Order of two Bloch levels at M in a simple cubic lattice with space group Pn3̄m

A particle in the infinite continuum has H = −∇² + V, with

V = 0.3 C₁ − 1.5 C₂
C₁ = cos(x + y) − cos(x − y) + cyclic
C₂ = cos x cos y cos z

Lengths are in units of a/2π and energies of (2πħ/a)²/2m, for a cube of side a. Reciprocal vectors G = (h, j, l) have integer entries, and |G|² = h² + j² + l².

At Bloch vector k = (1/2, 1/2, 0), sector A is even under (x, y, z) → (y, x, z) and (−y, −x, −z), and odd under (−y + π, −x + π, z). Sector B is even under (−y + π, −x + π, z), and odd under (−y + π, x, −z + π). Bound their lowest levels, E_A and E_B, and Δ = E_B − E_A. “+ cyclic” adds the two images, under x → y → z → x, of all the terms before it in its sum.

Bounds are rounded outwards (lower ones down, upper ones up), and each term in a sum's upper bound is rounded up. Percentages and bounds on Δ come from the printed numbers.

Term by term V ≥ −(0.3×6 + 1.5×1) = −3.3, and subdividing the cell proves V ≥ v = −1.81.

Sector A has symmetrized waves of kinetic energy 0.5, 1.5, 2.5, …, of which seven are needed.

function | kinetic energy t | mean square
f₁ = cos(x/2 + y/2) | 0.5 | 1/2
f₂ = cos(x/2 + y/2) cos z | 1.5 | 1/4
f₃ = cos(3x/2 − y/2) + cos(x/2 − 3y/2) | 2.5 | 1
f₄ = sin(3x/2 + y/2) sin z + sin(x/2 + 3y/2) sin z | 3.5 | 1/2
f₅ = cos(3x/2 − y/2) cos z + cos(x/2 − 3y/2) cos z | 3.5 | 1/2
f₆ = cos(3x/2 + 3y/2) | 4.5 | 1/2
f₇ = cos(3x/2 + 3y/2) cos z | 5.5 | 1/4

C₁f₁ = (1/2) f₁ − (1/2) f₃ − f₄ + (1/2) f₆
C₂f₁ = (1/4) f₂ + (1/4) f₅ + (1/4) f₇
Vf₁ = 0.15 f₁ − 0.375 f₂ − 0.15 f₃ − 0.3 f₄ − 0.375 f₅ + 0.15 f₆ − 0.375 f₇

So f₁ has energy θ = 0.5 + 0.15 = 0.65, and squared couplings (after normalization) w₂ = 0.375²/2 = 0.0703125, w₃ = 0.15²×2 = 0.045, w₄ = 0.3² = 0.09, w₅ = 0.375² = 0.140625, w₆ = 0.15² = 0.0225 and w₇ = 0.375²/2 = 0.0703125. Orthogonal to f₁, H ≥ t + v ≥ 1.5 − 1.81 = −0.31. By the Schur complement, any E below −0.31 with Σ w/(t + v − E) ≤ θ − E is a lower bound. At E = −0.4 the sum is 0.0703125/0.09 + 0.045/1.09 + 0.230625/2.09 + 0.0225/3.09 + 0.0703125/4.09 ≤ 0.782 + 0.042 + 0.111 + 0.008 + 0.018 = 0.961, and θ − E = 1.05, so E_A ≥ −0.4. Temple's inequality gives nothing from f₁, since −0.31, the bound on the sector's second level, doesn't exceed θ. V averages 0.15 in f₂, so f₁ + u f₂ has energy (0.65 − 0.375 u + 0.825 u²)/(1 + 0.5 u²), and u = 0.35 gives E_A ≤ 0.59.

Sector B starts at t = 0.5, 1.5, 1.5, …, of which eight are needed.

function | t | mean square
g₁ = sin(x/2 + y/2) − cos(x/2 − y/2) | 0.5 | 1
g₂ = sin(x/2 + y/2) sin z − cos(x/2 − y/2) sin z | 1.5 | 1/2
g₃ = sin(x/2 + y/2) cos z + cos(x/2 − y/2) cos z | 1.5 | 1/2
g₄ = cos(3x/2 + y/2) + sin(3x/2 − y/2) + cos(x/2 + 3y/2) − sin(x/2 − 3y/2) | 2.5 | 2
g₅ = [cos(3x/2 + y/2) − sin(3x/2 − y/2) + cos(x/2 + 3y/2) + sin(x/2 − 3y/2)] cos z | 3.5 | 1
g₆ = [cos(3x/2 + y/2) + sin(3x/2 − y/2) + cos(x/2 + 3y/2) − sin(x/2 − 3y/2)] sin z | 3.5 | 1
g₇ = sin(3x/2 + 3y/2) + cos(3x/2 − 3y/2) | 4.5 | 1
g₈ = sin(3x/2 + 3y/2) cos z − cos(3x/2 − 3y/2) cos z | 5.5 | 1/2

C₁g₁ = −(1/2) g₁ + 2 g₂ − (1/2) g₄ + g₆ + (1/2) g₇
C₂g₁ = −(1/4) g₃ − (1/4) g₅ + (1/4) g₈
Vg₁ = −0.15 g₁ + 0.6 g₂ + 0.375 g₃ − 0.15 g₄ + 0.375 g₅ + 0.3 g₆ + 0.15 g₇ − 0.375 g₈

Here θ = 0.5 − 0.15 = 0.35, and w₂ = 0.6²/2 = 0.18, w₃ = 0.375²/2 = 0.0703125, w₄ = 0.15²×2 = 0.045, w₅ = 0.375² = 0.140625, w₆ = 0.3² = 0.09, w₇ = 0.15² = 0.0225 and w₈ = 0.375²/2 = 0.0703125. E must stay below 1.5 − 1.81 = −0.31. At E = −0.62 the sum is 0.2503125/0.31 + 0.045/1.31 + 0.230625/2.31 + 0.0225/3.31 + 0.0703125/4.31 ≤ 0.808 + 0.035 + 0.100 + 0.007 + 0.017 = 0.967, and θ − E = 0.97, so E_B ≥ −0.62. Temple fails, as −0.31 ≤ θ. V averages −0.15 in g₂, so g₁ + u g₂ has energy (0.35 + 0.6 u + 0.675 u²)/(1 + 0.5 u²), and u = −0.52 gives E_B ≤ 0.20.

So far −1.21 ≤ Δ ≤ 0.6, which leaves the order open. Now let P project on a sector's n functions of least kinetic energy, listed above or not. Ritz's upper bound ignores the rest. Schur's lower bound keeps the couplings to them, but lowers V to −1.81 among them. Aronszajn's lowers W = V + 1.81 ≥ 0 to WP(PWP)⁻¹PW, and also bounds the second level, which Temple's inequality needs.

sector | n | Ritz (upper) | Schur | Aronszajn | Temple | (upper − best lower)/splitting | time
A | 1 | 0.65 | −0.40 | −0.35 | no bound | 248% | 6 ms
A | 3 | 0.55 | 0.29 | 0.33 | 0.12 | 55% | 6 ms
A | 7 | 0.438 | 0.417 | 0.417 | 0.361 | 5.2% | 5 ms
A | 18 | 0.42450 | 0.42365 | 0.42367 | 0.41785 | 0.21% | 6 ms
A | 41 | 0.4237949 | 0.4237913 | 0.4237914 | 0.4237394 | 0.00087% | 10 ms
B | 1 | 0.35 | −0.62 | −0.48 | no bound | 206% | 6 ms
B | 3 | 0.15 | −0.11 | −0.06 | −0.78 | 52% | 6 ms
B | 9 | 0.043 | 0.012 | 0.014 | −0.079 | 7.2% | 6 ms
B | 23 | 0.02152 | 0.02087 | 0.02089 | 0.01565 | 0.16% | 7 ms
B | 55 | 0.0209772 | 0.0209759 | 0.0209759 | 0.0209539 | 0.00032% | 13 ms

Hence −0.4028190 ≤ Δ ≤ −0.4028142, and B is lower. Among all the levels at this k (uncertified), E_A is shared by bands 3 and 4 and E_B is shared by bands 1 and 2.

First-order perturbation theory gives Δ = −0.3. Second order gives 0.65 − 0.0703125/1 − 0.045/2 − 0.230625/3 − 0.0225/4 − 0.0703125/5 ≈ 0.4606 for A, which is provably too high, by about 9.1% of |Δ|. For B it gives 0.35 − 0.2503125/1 − 0.045/2 − 0.230625/3 − 0.0225/4 − 0.0703125/5 ≈ −0.0194, which is provably too low, by about 10% of |Δ|.

Against E_B ≈ 0.02098, at n = 9 the Ritz value, 0.04201, is 0.02103 too high and the Schur bound, 0.01268, is 0.00830 too low. The omitted part of the state has mean kinetic energy 6.0 and mean potential −0.3 (uncertified), where the bound assumes −1.81. Giving every omitted function the least of their kinetic energies, 5.5, makes the Schur bound 0.00866, which multiplies its error by 1.5. Using the floor −3.3 instead makes the Schur bound −0.00490, which multiplies its error by 3.1.